Local energies for the spin-1/2 XXZ model on a graph of seven sites and 14 bonds

The bonds ⟨ij⟩ are 1–2, 1–3, 1–4, 1–5, 2–3, 2–4, 2–5, 3–6, 3–7, 4–6, 4–7, 5–6, 5–7, 6–7. H = Σ J [Δ SᵢᶻSⱼᶻ − SᵢˣSⱼˣ − SᵢʸSⱼʸ], in the sector whose total Sᶻ is N below its maximum. Enclose the lowest eigenvalue E₀ for
  (a) N = 3; J = 4; Δ = −2
  (b) N = 3; J = 4; Δ = 3
  (c) N = 3; J = 4; Δ = 1

Bounds are rounded outwards (lower ones down, upper ones up). Percentages come from the rounded numbers as printed.

(a) No off-diagonal element is positive, so by Perron–Frobenius some ground state is nonnegative and has every symmetry. Up to the site permutations (1 6 2 7), (1 2), (3 4) and (3 5), the amplitudes (with their weights) are ψ₁ on ↓↓↓↑↑↑↑ (6), ψ₂ on ↓↓↑↑↑↓↑ (4), ψ₃ on ↓↑↓↓↑↑↑ (12), ψ₄ on ↓↑↓↑↑↓↑ (12), ψ₅ on ↑↑↓↓↓↑↑ (1). The weight w counts the configurations that share an amplitude. H is symmetric for the squared norm Σ wψ², and ⟨H⟩ = Σ wψ(Hψ)/Σ wψ². On the amplitudes, H acts as
  (Hψ)₁ = −4ψ₁ − 4ψ₂ − 8ψ₃
  (Hψ)₂ = −6ψ₁ + 10ψ₂ − 12ψ₄
  (Hψ)₃ = −4ψ₁ + 2ψ₃ − 8ψ₄ − 2ψ₅
  (Hψ)₄ = −4ψ₂ − 8ψ₃
  (Hψ)₅ = −24ψ₃ + 20ψ₅
The row sums are −16, −8, −12, −12, −4, so E₀ ≥ −16 (Gershgorin).

For any positive ψ, the lowest level is a weighted average of the entry-by-entry ratios Hψ/ψ, as the overlap of ψ with that nonnegative ground state shows. So the least ratio is a lower bound (Barta), while ⟨H⟩ is an upper bound. ψ = (4, 3, 3, 3, 3) gives Hψ = (−52, −30, −40, −36, −12), with ratios of about −13, −10, −13.33, −12, −4. The least gives E₀ ≥ −40/3 ≥ −13.3334, and ⟨H⟩ = (−1248 − 360 − 1440 − 1296 − 36)/(96 + 36 + 108 + 108 + 9) = −1460/119 ≤ −12.2689.

ψ = (19, 12, 14, 13, 11) gives Hψ = (−236, −150, −174, −160, −116), with ratios of about −12.42, −12.5, −12.43, −12.31, −10.55. The least gives E₀ ≥ −25/2 = −12.5, and ⟨H⟩ = (−26904 − 7200 − 29232 − 24960 − 1276)/(2166 + 576 + 2352 + 2028 + 121) ≤ −12.3666.

ψ = (74, 47, 54, 50, 40) gives Hψ = (−916, −574, −668, −620, −496), with ratios of about −12.38, −12.21, −12.37, −12.4, −12.4. The least gives E₀ ≥ −62/5 = −12.4, and ⟨H⟩ = (−406704 − 107912 − 432864 − 372000 − 19840)/(32856 + 8836 + 34992 + 30000 + 1600) ≤ −12.3685.

Hence −12.4 ≤ E₀ ≤ −12.3685, a gap of 0.38% of the trial energy's depth below the best unsymmetrized configuration (at −4). Numerically (uncertified) E₀ ≈ −12.3687, so the lower bound has over 99% of the slack.

(b) Now
  (Hψ)₁ = 6ψ₁ − 4ψ₂ − 8ψ₃
  (Hψ)₂ = −6ψ₁ − 20ψ₂ − 12ψ₄
  (Hψ)₃ = −4ψ₁ − 8ψ₃ − 8ψ₄ − 2ψ₅
  (Hψ)₄ = −4ψ₂ − 8ψ₃ − 10ψ₄
  (Hψ)₅ = −24ψ₃ − 30ψ₅
The row sums are −6, −38, −22, −22, −54, so E₀ ≥ −54.

ψ = (1, 2, 1, 1, 6) gives Hψ = (−10, −58, −32, −26, −204), with ratios −10, −29, −32, −26, −34. The least gives E₀ ≥ −34, and ⟨H⟩ = (−60 − 464 − 384 − 312 − 1224)/(6 + 16 + 12 + 12 + 36) = −1222/41 ≤ −29.8048.

ψ = (1, 3, 2, 2, 15) gives Hψ = (−22, −90, −66, −48, −498), with ratios −22, −30, −33, −24, −33.2. The least gives E₀ ≥ −166/5 = −33.2, and ⟨H⟩ = (−132 − 1080 − 1584 − 1152 − 7470)/(6 + 36 + 48 + 48 + 225) = −346/11 ≤ −31.4545.

ψ = (2, 4, 6, 3, 57) gives Hψ = (−52, −128, −194, −94, −1854), with ratios of about −26, −32, −32.33, −31.33, −32.53. The least gives E₀ ≥ −618/19 ≥ −32.5264, and ⟨H⟩ = (−624 − 2048 − 13968 − 3384 − 105678)/(24 + 64 + 432 + 108 + 3249) ≤ −32.4224.

Hence −32.5264 ≤ E₀ ≤ −32.4224, a gap of 4.3% of the trial energy's depth below the best unsymmetrized configuration (at −30). Numerically E₀ ≈ −32.4367, so the lower bound has 86% of the slack.

(c) Now
  (Hψ)₁ = 2ψ₁ − 4ψ₂ − 8ψ₃
  (Hψ)₂ = −6ψ₁ − 8ψ₂ − 12ψ₄
  (Hψ)₃ = −4ψ₁ − 4ψ₃ − 8ψ₄ − 2ψ₅
  (Hψ)₄ = −4ψ₂ − 8ψ₃ − 6ψ₄
  (Hψ)₅ = −24ψ₃ − 10ψ₅
The row sums are −10, −26, −18, −18, −34, so E₀ ≥ −34.

ψ = (2, 3, 2, 2, 5) gives Hψ = (−24, −60, −42, −40, −98), with ratios −12, −20, −21, −20, −19.6. The least gives E₀ ≥ −21, and ⟨H⟩ = (−288 − 720 − 1008 − 960 − 490)/(24 + 36 + 48 + 48 + 25) = −3466/181 ≤ −19.1491.

ψ = (5, 11, 8, 8, 20) gives Hψ = (−98, −214, −156, −156, −392), with ratios of about −19.6, −19.45, −19.5, −19.5, −19.6. The least gives E₀ ≥ −98/5 = −19.6, and ⟨H⟩ = (−2940 − 9416 − 14976 − 14976 − 7840)/(150 + 484 + 768 + 768 + 400) ≤ −19.5128.

ψ = (22, 48, 35, 35, 88) gives Hψ = (−428, −936, −684, −682, −1720), with ratios of about −19.45, −19.5, −19.54, −19.49, −19.55. The least gives E₀ ≥ −215/11 ≥ −19.5455, and ⟨H⟩ = (−56496 − 179712 − 287280 − 286440 − 151360)/(2904 + 9216 + 14700 + 14700 + 7744) ≤ −19.5129.

Hence −19.5455 ≤ E₀ ≤ −19.5129, a gap of 0.34% of the trial energy's depth below the best unsymmetrized configuration (at −10). Numerically E₀ ≈ −19.5131, so the lower bound has over 99% of the slack.